Two-electron density-matrix bounds for dinitrogen trioxide (N₂O₃), (12e, 11o)

The model geometry is planar Cs, with these bond lengths in Å: N1–O1 1.16; N1–N2 1.65; N2–O2 1.18; N2–O3 1.18. Angles: O2–N2–N1 112°, O3–N2–N1 114°, O1–N1–N2 109°. Dihedral: O2–N2–N1–O1 0°. H is the Coulomb Hamiltonian of 12 electrons in the 11 natural orbitals of a ¹A′ CASSCF/def2-SVP solution, with 13 inner orbitals (13 a′) kept full. This finite model is defined by its integrals in double precision, and its lower bounds say nothing about the continuum.

Orbitals (Cs labels; main atomic weights):
1 (a″): π(N2–O2, N2–O3); N2 2p 56%, O3 2p 27%
2 (a′): σ(N2–O2); O2 2p 53%, N2 2p 23%
3 (a′): σ(N1–O1); O1 2p 53%, N1 2p 38%
4 (a′): σ(N1–N2); N1 2p 44%, N2 2p 37%
5 (a″): π(N1–O1); O1 2p 52%, N1 2p 38%
6 (a″): nonbonding π; O2 2p 51%, O3 2p 39%
7 (a″): π*(N2–O2, N2–O3); O2/O3 2p 50%, N2 2p 36%
8 (a″): π*(N1–O1, N1–N2); N1 2p 50%, O1 2p 35%
9 (a′): σ*(N1–N2); N1 2p 42%, N2 2p 22%, N2 2s 13%
10 (a′): σ*(N1–O1, N2–O2); O2 2p 20%, N2 2p 18%, N1 2p 12%
11 (a′): σ*(N1–O1, N2–O2); N1 2p 25%, O1 2p 18%, N2 2p 14%

The determinant Φ with occupations |22222200000⟩ lies at −332.9528 hartree. E is H's lowest singlet eigenvalue, in millihartree (mEh) from there, and −E will be called the correlation energy. How closely does each positivity condition bound E, and what does it forbid?

Energy bounds are rounded outwards (lower ones down, upper ones up). The gaps and percentages that follow come from the printed numbers, and are rounded down where marked ≥.

⟨H⟩ is linear in the one- and two-electron density matrices (the moments), so its minimum under conditions that every state obeys is a lower bound, here certified in interval arithmetic. The minimizing moments are called the optimum. With annihilators a, occupations n = a†a and their total N, ⟨B†B⟩ ≥ 0 for any linear combination B of monomials aa (D), a†a† (Q) or a†a (G). For aaa (T1) or a†aa (T2), the three-electron terms cancel in ⟨B†B + BB†⟩ ≥ 0. The moments are spin-invariant, and obey the sum rules ⟨X(N − 12)⟩ = ⟨XS_z⟩ = 0 for X = 1 or a†a. So the 12 electrons form 21 singlet and 45 triplet pairs, and the 10 holes 15 and 30. The 1,957 distinct moments fill blocks of these sizes.
operators | A′ | A″
D, Q, spin 0 | 36 | 30
D, Q, spin 1 | 25 | 30
G, spin 0 | 61 | 60
G, spin 1 | 61 | 60
T1, spin 1/2 | 220 | 220
T1, spin 3/2 | 80 | 85
T2, spin 1/2 | 666 | 665
T2, spin 3/2 | 300 | 305

H couples Φ by V = 148 mEh to a function with occupations |22222020000⟩ that lies Δ = 716 above it, so those two alone reach about Δ/2 − √(V² + Δ²/4) = −29. Full CI (30,592 ¹A′ functions) gives a state Ψ with the leading weights |22222200000⟩ 0.859, |22222020000⟩ 0.027, |22202200200⟩ 0.023, |22220202000⟩ 0.018, |22220211000⟩ 0.0061, |22121201001⟩ 0.0048 and occupations 1.979, 1.978, 1.977, 1.937, 1.917, 1.913, 0.111, 0.080, 0.062, 0.023, 0.023. Ψ proves E ≤ −229.694 and is numerically exact, so a lower bound's gap to that is its own slack. Among cheaper upper bounds, CISD (256 functions) gives −206, CISDT (1,756 functions) gives −208 and CISDTQ (6,814 functions) gives −228.46.

In the ladder, Pauli caps each spin orbital at one electron. An eigenvalue is the least value of a condition's mean square over B with coefficients of norm 1, and the last column has those below −10⁻⁵ of the next two conditions, at each optimum.
conditions | E ≥ | gap | gap over −E | seconds | eigenvalues
D | −15556 | 15326.306 | 6672% | 2.2 | Q −5.0, G −30
D+Pauli | −9869 | 9639.306 | 4197% | 2.0 | Q −1.0, G −8.7
DQ | −4005 | 3775.306 | 1644% | 2.6 | G −4.0, T1 −0.50
DG | −271.1 | 41.406 | 18% | 3.0 | Q −0.081, T1 −0.076
DQG | −250.4 | 20.706 | 9.0% | 4.2 | T1 −0.012, T2 −0.018
DQG+T1 | −238.17 | 8.476 | 3.7% | 7.2 | T2 −0.0066
DQG+T2 | −230.699 | 1.005 | 0.44% | 98 | T1 −0.00002
DQG+T1+T2 | −230.698 | 1.004 | 0.44% | 108 | –

D alone lets orbital 3 [σ(N1–O1)] hold 5.97 electrons, and Pauli closes 37% of the D gap.

The D+Pauli optimum violates Q, for example on orbitals 3 [σ(N1–O1)] and 5 [π(N1–O1)]. For B = a†₃↑a†₅↑, B†B = (1−n₃↑)(1−n₅↑) = 1 − n₃↑ − n₅↑ + n₃↑n₅↑ has the mean 0.002 in Ψ, but −0.836 in that optimum. In all, Q closes 61% of the D+Pauli gap. Imposing this inequality alone gives E ≥ −9532, or 5.7% of the gain from Q. All of Q on these 2 orbitals gives E ≥ −9133, or 13% of that gain.

The DQ optimum violates G, for example on orbitals 6 [nonbonding π], 8 [π*(N1–O1, N1–N2)] and 9 [σ*(N1–N2)]. Take B₁ = a†₉↑a₆↑ and B₂ = a†₉↑a₈↑.
rounded mean of | Ψ | DQ
B₁†B₁ = n₆↑(1−n₉↑) = n₆↑ − n₆↑n₉↑ | 0.927 | −0.249
B₂†B₂ = n₈↑(1−n₉↑) = n₈↑ − n₈↑n₉↑ | 0.039 | −0.303
B₁†B₂ = (1 − n₉↑)a†₆↑a₈↑ | 0.000 | −0.764
The last column's −0.303 for B₂ is already impossible, and the cross term makes it worse. For B = B₁ + B₂, ⟨B†B⟩ = −0.249 − 0.303 − 2×0.764 = −2.080, against 0.966 in Ψ. In all, G closes 99.5% of the DQ gap. Imposing this 2×2 block alone gains next to nothing. All of G on these 3 orbitals gives E ≥ −3995, or 0.3% of the gain from G.

The DG optimum violates Q, for example on orbitals 6 [nonbonding π] and 7 [π*(N2–O2, N2–O3)]. Take B₁ = a†₇↑a†₇↓ and B₂ = a†₆↑a†₆↓.
rounded mean of | Ψ | DG
B₁†B₁ = (1−n₇↑)(1−n₇↓) = 1 − n₇↑ − n₇↓ + n₇↑n₇↓ | 0.930 | 0.899
B₂†B₂ = (1−n₆↑)(1−n₆↓) = 1 − n₆↑ − n₆↓ + n₆↑n₆↓ | 0.034 | 0.016
B₁†B₂ = a₇↓a₇↑a†₆↑a†₆↓ = a†₆↑a†₆↓a₇↓a₇↑ | −0.165 | −0.185
In the last column the cross term's size exceeds the Cauchy–Schwarz limit √(0.899×0.016) = 0.120. For B = B₁ + 4B₂, ⟨B†B⟩ = 0.899 + 16×0.016 − 8×0.185 = −0.325, against 0.154 in Ψ. In all, Q closes 50% of the DG gap. Imposing this 2×2 block alone gives E ≥ −270.9, or 1.0% of the gain from Q. All of Q on these 2 orbitals gives E ≥ −270.8, or 1.4% of that gain.

The DQG optimum violates T1, for example on orbitals 4 [σ(N1–N2)], 5 [π(N1–O1)], 8 [π*(N1–O1, N1–N2)] and 9 [σ*(N1–N2)]. Take B₁ = a₉↓a₉↑a₅↑ and B₂ = a₉↑a₈↓a₄↑ (braces are anticommutators).
rounded mean of | Ψ | DQG
{B₁†, B₁} = n₅↑n₉↑n₉↓ + (1−n₅↑)(1−n₉↑)(1−n₉↓) = 1 − n₅↑ − n₉↑ − n₉↓ + n₅↑n₉↑ + n₅↑n₉↓ + n₉↑n₉↓ | 0.0651 | 0.0662
{B₂†, B₂} = n₄↑n₈↓n₉↑ + (1−n₄↑)(1−n₈↓)(1−n₉↑) | 0.0029 | −0.0010
{B₁†, B₂} = −[n₉↑ + (1−n₉↑)]a†₅↑a†₉↓a₈↓a₄↑ = −a†₅↑a†₉↓a₈↓a₄↑ | 0.0048 | 0.0140
The last column's −0.0010 for B₂ is already impossible, and the cross term makes it worse. For B = B₁ − 3B₂, ⟨B†B + BB†⟩ = 0.0662 − 9×0.0010 − 6×0.0140 = −0.0268, against 0.0624 in Ψ. In all, T1 closes 59% of the DQG gap. Imposing this 2×2 block alone gains next to nothing. All of T1 on these 4 orbitals gives E ≥ −250.1, or 2.5% of the gain from T1.

The DQG optimum violates T2, for example on orbitals 4 [σ(N1–N2)], 5 [π(N1–O1)], 8 [π*(N1–O1, N1–N2)] and 9 [σ*(N1–N2)]. Take B₁ = a†₈↓a₉↑a₅↑ and B₂ = a†₉↓a₉↑a₄↑.
rounded mean of | Ψ | DQG
{B₁†, B₁} = n₅↑(1−n₈↓)n₉↑ + (1−n₅↑)n₈↓(1−n₉↑) = n₈↓ − n₅↑n₈↓ + n₅↑n₉↑ − n₈↓n₉↑ | 0.0547 | 0.0533
{B₂†, B₂} = n₄↑n₉↑(1−n₉↓) + (1−n₄↑)(1−n₉↑)n₉↓ | 0.0026 | 0.0000
{B₁†, B₂} = −[n₉↑ + (1−n₉↑)]a†₅↑a†₉↓a₈↓a₄↑ = −a†₅↑a†₉↓a₈↓a₄↑ | 0.0048 | 0.0140
In the last column B₂ has a mean square of about zero, which by Cauchy–Schwarz leaves no room for such a cross term. For B = B₁ − 3B₂, ⟨B†B + BB†⟩ = 0.0533 + 9×0.0000 − 6×0.0140 = −0.0307, against 0.0493 in Ψ. In all, T2 closes 95% of the DQG gap. Imposing this 2×2 block alone gives E ≥ −250.2, or 1.0% of the gain from T2. All of T2 on these 4 orbitals gives E ≥ −249.8, or 3.0% of that gain.

The DQG+T1 optimum violates T2, for example on orbitals 1 [π(N2–O2, N2–O3)], 5 [π(N1–O1)] and 6 [nonbonding π]. Take B₁ = a†₆↓a₅↑a₁↑, B₂ = a†₁↓a₆↑a₅↑, B₃ = a†₅↓a₆↑a₅↑ and B₄ = a†₆↓a₆↑a₅↑.
rounded mean of | Ψ | DQG+T1
{B₁†, B₁} = n₁↑n₅↑(1−n₆↓) + (1−n₁↑)(1−n₅↑)n₆↓ = n₆↓ + n₁↑n₅↑ − n₁↑n₆↓ − n₅↑n₆↓ | 0.03640 | 0.04079
{B₂†, B₂} = (1−n₁↓)n₅↑n₆↑ + n₁↓(1−n₅↑)(1−n₆↑) | 0.01145 | 0.00773
{B₃†, B₃} = n₅↑(1−n₅↓)n₆↑ + (1−n₅↑)n₅↓(1−n₆↑) | 0.00649 | 0.00517
{B₄†, B₄} = n₅↑n₆↑(1−n₆↓) + (1−n₅↑)(1−n₆↑)n₆↓ | 0.00392 | 0.00236
{B₁†, B₂} = [n₅↑ + (1−n₅↑)]a†₁↑a†₁↓a₆↓a₆↑ = a†₁↑a†₁↓a₆↓a₆↑ | 0.01350 | 0.01456
{B₁†, B₃} = [n₅↑ + (1−n₅↑)]a†₁↑a†₅↓a₆↓a₆↑ = a†₁↑a†₅↓a₆↓a₆↑ | −0.00147 | −0.00149
{B₁†, B₄} = −[n₅↑(1−n₆↓) − (1−n₅↑)n₆↓]a†₁↑a₆↑ = −(n₅↑ − n₆↓)a†₁↑a₆↑ | −0.00146 | −0.00193
{B₂†, B₃} = −[n₅↑n₆↑ − (1−n₅↑)(1−n₆↑)]a†₅↓a₁↓ = (1 − n₅↑ − n₆↑)a†₅↓a₁↓ | 0.00041 | 0.00048
{B₂†, B₄} = −[n₅↑n₆↑ − (1−n₅↑)(1−n₆↑)]a†₆↓a₁↓ = (1 − n₅↑ − n₆↑)a†₆↓a₁↓ | 0.00191 | 0.00188
{B₃†, B₄} = −[n₅↑n₆↑ − (1−n₅↑)(1−n₆↑)]a†₆↓a₅↓ = (1 − n₅↑ − n₆↑)a†₆↓a₅↓ | −0.00117 | −0.00122
For B = B₁ − 2B₂ + B₃ + 2B₄, the last column gives ⟨B†B + BB†⟩ = 0.04079 + 4×0.00773 + 0.00517 + 4×0.00236 − 4×0.01456 − 2×0.00149 − 4×0.00193 − 4×0.00048 − 8×0.00188 − 4×0.00122 = −0.00446, against 0.01999 in Ψ. In all, T2 closes 88% of the DQG+T1 gap. Imposing this 4×4 block alone gains next to nothing. All of T2 on these 3 orbitals gains next to nothing.

The optima's moments, here and above, are uncertified. In this selection, n with no arrow counts both spins, and S is an orbital's spin.
rounded mean of | Ψ | DQG+T1+T2 | DQG+T1 | DQG | DQ
n₁ | 1.979 | 1.978 | 1.976 | 1.968 | 1.471
n₂ | 1.978 | 1.978 | 1.977 | 1.974 | 1.000
n₃ | 1.977 | 1.976 | 1.975 | 1.973 | 1.000
n₄ | 1.937 | 1.936 | 1.930 | 1.928 | 1.000
n₅ | 1.917 | 1.917 | 1.913 | 1.909 | 1.053
n₆ | 1.913 | 1.912 | 1.907 | 1.901 | 1.369
n₇ | 0.111 | 0.112 | 0.121 | 0.124 | 1.101
n₈ | 0.080 | 0.081 | 0.084 | 0.098 | 1.006
n₉ | 0.062 | 0.063 | 0.068 | 0.073 | 1.000
n₁₀ | 0.023 | 0.024 | 0.026 | 0.027 | 1.000
n₁₁ | 0.023 | 0.023 | 0.024 | 0.025 | 1.000
a†₇↑a†₇↓a₆↓a₆↑ | −0.165 | −0.166 | −0.171 | −0.173 | 0.000
a†₉↑a†₉↓a₄↓a₄↑ | −0.158 | −0.159 | −0.160 | −0.166 | 0.000
a†₈↑a†₈↓a₅↓a₅↑ | −0.139 | −0.139 | −0.141 | −0.144 | 0.000
S₇·S₈ | −0.011 | −0.011 | −0.010 | −0.009 | 0.000
S₅·S₆ | −0.008 | −0.008 | −0.011 | −0.010 | 0.000

So −230.698 ≤ E ≤ −229.694. CISD provably holds at least 206/250.4 ≥ 82.2% of the correlation energy by DQG, and 206/230.698 ≥ 89.2% by DQG+T1+T2.